Weighted cluster bounds for the Kondo lattice model on a two-dimensional net with triangles, pentagons and three sites per cell at n = 8/9

Spin-½ electrons move on an infinite two-dimensional lattice with sites A, B and C in each cell. Each site i also has a localized spin ½, labelled i′. Each cell's bonds, with the far end's cell offset in brackets, are of five types:
  α: A–B, A–B(1,0)
  β: A–C, A–C(1,0)
  γ: B–C
  δ: C–C(1,0)
  ζ: C–A(0,1)
Coordination numbers are 5 for A, 3 for B, and 6 for C.

  H = −Σ_bonds t T_ij + Σ_sites J_K S_i·S_i′,

with T_ij = Σ_σ (c†_iσ c_jσ + h.c.), n_i = n_i↑ + n_i↓ and S_i the spin at i. Here t = 1 and J_K = −2. There are n = 8/9 electrons per site, or 8/3 per cell, and e is the ground-state energy per site. How well do clusters of 2 to 5 sites, and stars, bound e from below?

Bounds are rounded outwards (lower ones down, upper ones up), and levels are rounded down unless marked “about”. Unless stated otherwise, gaps and percentages come from the printed numbers.

Single bonds. Sharing each site's terms equally among its bonds writes H − μ Σ n_i, with μ = −3.5, as a sum of two-site operators h.
  α, 2 per cell (1 = A, 2 = B): h = −T_12 − 0.4 S_1·S_1′ − (2/3) S_2·S_2′ + 0.7 n_1 + (7/6) n_2. With N = 0 to 4 electrons the lowest levels are 0, 0.8 − 0.2√26 ≥ −0.2199, −0.2261, 8/3 − (1/15)√241 ≥ 1.6317 and 56/15.
  β, 2 per cell (1 = A, 2 = C): h = −T_12 − 0.4 S_1·S_1′ − (1/3) S_2·S_2′ + 0.7 n_1 + (7/12) n_2. The levels are 0, 0.55 − 0.05√401 ≥ −0.4513, −0.7412, 11/6 − (1/15)√226 ≥ 0.8311 and 77/30.
  γ, 1 per cell (1 = B, 2 = C): h = −T_12 − (2/3) S_1·S_1′ − (1/3) S_2·S_2′ + (7/6) n_1 + (7/12) n_2. The levels are 0, 0.75 − 0.25√17 ≥ −0.2808, −0.3668, 2.5 − (1/3)√10 ≥ 1.4459 and 3.5.
  δ, 1 per cell (1 = C, 2 = C): h = −T_12 − (1/3)(S_1·S_1′ + S_2·S_2′) + (7/12)(n_1 + n_2). The levels are 0, −0.5, −0.8512, 2/3 and 7/3.
  ζ, 1 per cell (1 = C, 2 = A): h = −T_12 − (1/3) S_1·S_1′ − 0.4 S_2·S_2′ + (7/12) n_1 + 0.7 n_2. The levels are 0, 0.55 − 0.05√401 ≥ −0.4513, −0.7412, 11/6 − (1/15)√226 ≥ 0.8311 and 77/30.
A cell has ⟨Σ n_i⟩ = 8/3, so e ≥ [2 × (−0.2261) + 2 × (−0.7412) − 0.3668 − 0.8512 − 0.7412 − 3.5 × 8/3]/3 ≥ −4.4091.

Stars. Give each site its own terms, with μ = −0.2, and half of each of its bonds. Its neighbours then enter through a single orbital 2, with hopping ½√(Σt²).
  A: Σt² = 5 × 1², so h = −√1.25 T_12 − 2 S_1·S_1′ + 0.2 n_1, with lowest levels 0, −0.15 − 0.05√509 ≥ −1.2781, −2.1586, 0.05 − 0.15√61 ≥ −1.1216 and 0.4 for N = 0 to 4.
  B: Σt² = 3 × 1², so h = −√0.75 T_12 − 2 S_1·S_1′ + 0.2 n_1, with lowest levels 0, −0.15 − 0.05√309 ≥ −1.0290, −1.6772, 0.05 − 0.05√349 ≥ −0.8841 and 0.4 for N = 0 to 4.
  C: Σt² = 6 × 1², so h = −√1.5 T_12 − 2 S_1·S_1′ + 0.2 n_1, with lowest levels 0, −0.15 − 0.05√609 ≥ −1.3839, −2.3645, 0.05 − 0.05√649 ≥ −1.2238 and 0.4 for N = 0 to 4.
So e ≥ [−2.1586 − 1.6772 − 2.3645 − 0.2 × 8/3]/3 ≥ −2.2446.

Upper bounds come from trial states. Uncorrelated sites, filled at random so as to minimize just the on-site terms, have energy −4/9. A Fermi sea among frozen local spins (hardly any net spin) gives e ≤ −1.8329. Separate strips holding 6/7 of the bonds, in matrix-product states of bond dimension 50, give e ≤ −1.7332. A gap is the distance from a lower bound to −1.8329, relative to the energy −4/9 + 1.8329 ≈ 1.3885 gained over the uncorrelated sites.

Anderson's clusters. Averaging a ground state over the lattice's symmetries keeps its energy and gives equivalent terms equal means. So if a cluster operator h has the same total coefficient, for each type of term, as one cell of H − μ Σ n_i, then 3e − (8/3)μ = ⟨h⟩, which is at least the lowest level λ of h over all sectors of particle number and Sᶻ. Each bound has its own best μ, and a cluster's means refer to a mixture of the lowest states of h with the right density. Several clusters (I, II, …) may share h, and then their λ add. In equal sharing, each of them counts once for every symmetric copy that it has per cell. The table gives the lower bound on e when each total is shared equally, and when the shares are optimized. Sites are named by position, so B10 is site B of cell (1,0).
row | sites | shape | bonds | largest sector | equal weights | optimized | gap | seconds
(a) | A00 B00 C00; C00 A01 C10 | triangle; path | 1α 1β 1γ; 1δ 1ζ | 56 | −3.2691 | −3.0933 | 91% | 0.2
(b) | A00 B00 C00 C10; C00 A01 B01 C01 | two triangles; triangle, one dangling site | 1α 2β 1γ 1δ; 1α 1β 1γ 1ζ | 346 | −2.7943 | −2.5796 | 54% | 1
(c) | A00 B00 C00 A01 C10 | two triangles, one dangling site | 1α 2β 1γ 1δ 1ζ | 2252 | −2.6305 | −2.5921 | 55% | 4
(d) | C00 A01 B01 C01 C11 | two triangles, one dangling site | 1α 2β 1γ 1δ 1ζ | 2252 | −2.5239 | −2.4814 | 47% | 3
No row reaches the star bound.

Number the sites as listed, from 1. Row (a) has bonds α 12, β 13, γ 23 in I and δ 13, ζ 12 in II. Its optimized weights, at μ = 0.69, round to
  h on I = −2 T_12 − 2 T_13 − T_23 − 2 S_1·S_1′ − 2 S_2·S_2′ − 0.12 S_3·S_3′ − 0.74 n_1 − 0.69 n_2 − 0.85 n_3.
  h on II = −T_13 − T_12 − 1.88 S_1·S_1′ + 0.05 n_2 + 0.22 n_1 − 0.06 n_3.
With 0, 1, 2, … electrons the lowest levels are about 0.00, −4.50, −8.405, −8.405, −7.99, −6.61, −4.56 on I; 0.00, −1.55, −2.712, −2.717, −2.721, −1.38, 0.42 on II. The proved minima give e ≥ [−8.4048 − 2.7209 + 0.69 × 8/3]/3 ≥ −3.0953. A separate certificate, not shown, has less rounded coefficients, and its own minima over all particle numbers give −3.0933.

Row (b) has bonds α 12, β 13 14, γ 23, δ 34 in I and α 23, β 24, γ 34, ζ 12 in II. In its certificate, at μ = 0.01, h is the sum over rows of the coefficient times the average of the operators.
operators | equal share | mean at equal shares (uncertified) | optimized coefficient, rounded
T_ij on α bonds, total −2:
  I: T_12 | 1/2 | 1.41 | −0.88
  II: T_23 | 1/2 | 1.04 | −1.12
T_ij on β bonds, total −2:
  I: T_13 | 1/3 | 0.94 | −0.52
  I: T_14 | 1/3 | 0.57 | −0.91
  II: T_24 | 1/3 | 0.73 | −0.57
T_ij on γ bonds, total −1:
  I: T_23 | 1/2 | 0.35 | −0.86
  II: T_34 | 1/2 | 1.51 | −0.14
S_i·S_i′ on A, total −2:
  I: S_1·S_1′ | 1/2 | 0.06 | −0.3
  II: S_2·S_2′ | 1/2 | 0.06 | −1.7
S_i·S_i′ on B, total −2:
  I: S_2·S_2′ | 1/2 | 0.12 | −0.7
  II: S_3·S_3′ | 1/2 | 0.09 | −1.3
S_i·S_i′ on C, total −2:
  I: S_3·S_3′ | 1/4 | 0.04 | −1.67
  I: S_4·S_4′ | 1/4 | 0.08 | −0.3
  II: S_1·S_1′ | 1/4 | 0.06 | −0.02
  II: S_4·S_4′ | 1/4 | 0.10 | −0.01
n_i on A, total −0.01:
  I: n_1 | 1/2 | 0.74 | −0.38
  II: n_2 | 1/2 | 0.92 | 0.37
n_i on B, total −0.01:
  I: n_2 | 1/2 | 0.91 | 0.01
  II: n_3 | 1/2 | 0.81 | −0.02
n_i on C, total −0.01:
  I: n_3 | 1/4 | 0.74 | −0.22
  I: n_4 | 1/4 | 0.91 | 0.08
  II: n_1 | 1/4 | 1.41 | 0.2
  II: n_4 | 1/4 | 0.86 | −0.07
The terms that leave no choice add −T_34 on I; −T_12 on II.
The levels are about 0.00, −2.47, −4.62, −4.709, −4.710, −4.54, −4.13, −2.71, −1.02 on I; 0.00, −1.75, −3.054, −3.058, −3.058, −3.052, −2.78, −1.16, 0.96 on II. The proved minima give e ≥ [−4.7096 − 3.0583 + 0.01 × 8/3]/3 ≥ −2.5805. A separate certificate with less rounded coefficients gives −2.5796. Equal weights let ⟨T_34⟩ in II exceed ⟨T_23⟩ in I by 1.16, and the optimum brings both to about 0.50.

Reweighting (b) gains 0.2147, or 22% of its gap at equal weights. By the unrounded bounds of separate runs, reweighting only T_ij gives 65% of that gain, only n_i gives 29% and only S_i·S_i′ gives 5%. Reweighting all but T_ij gives 34%, all but n_i gives 77% and all but S_i·S_i′ gives 89%.

The gap 0.7467 of (b) splits among the terms of H by the difference of their uncertified means:
term | coefficient per site | mean in the bound | in the best trial state | part of the gap
T_ij on α bonds | −2/3 | 1.2901 | 0.8556 | 0.290
T_ij on β bonds | −2/3 | 0.7239 | 0.6358 | 0.059
T_ij on γ bonds | −1/3 | 0.5018 | 0.7629 | −0.087
T_ij on δ bonds | −1/3 | 1.3185 | 0.6259 | 0.231
T_ij on ζ bonds | −1/3 | 1.2222 | 0.7127 | 0.170
S_i·S_i′ on A | −2/3 | 0.0803 | 0.0617 | 0.012
S_i·S_i′ on B | −2/3 | 0.1432 | 0.0932 | 0.033
S_i·S_i′ on C | −2/3 | 0.1105 | 0.0523 | 0.039

Result: −2.2446 ≤ e ≤ −1.8329, a gap of 30%. The lower bound comes from the stars, as worked above.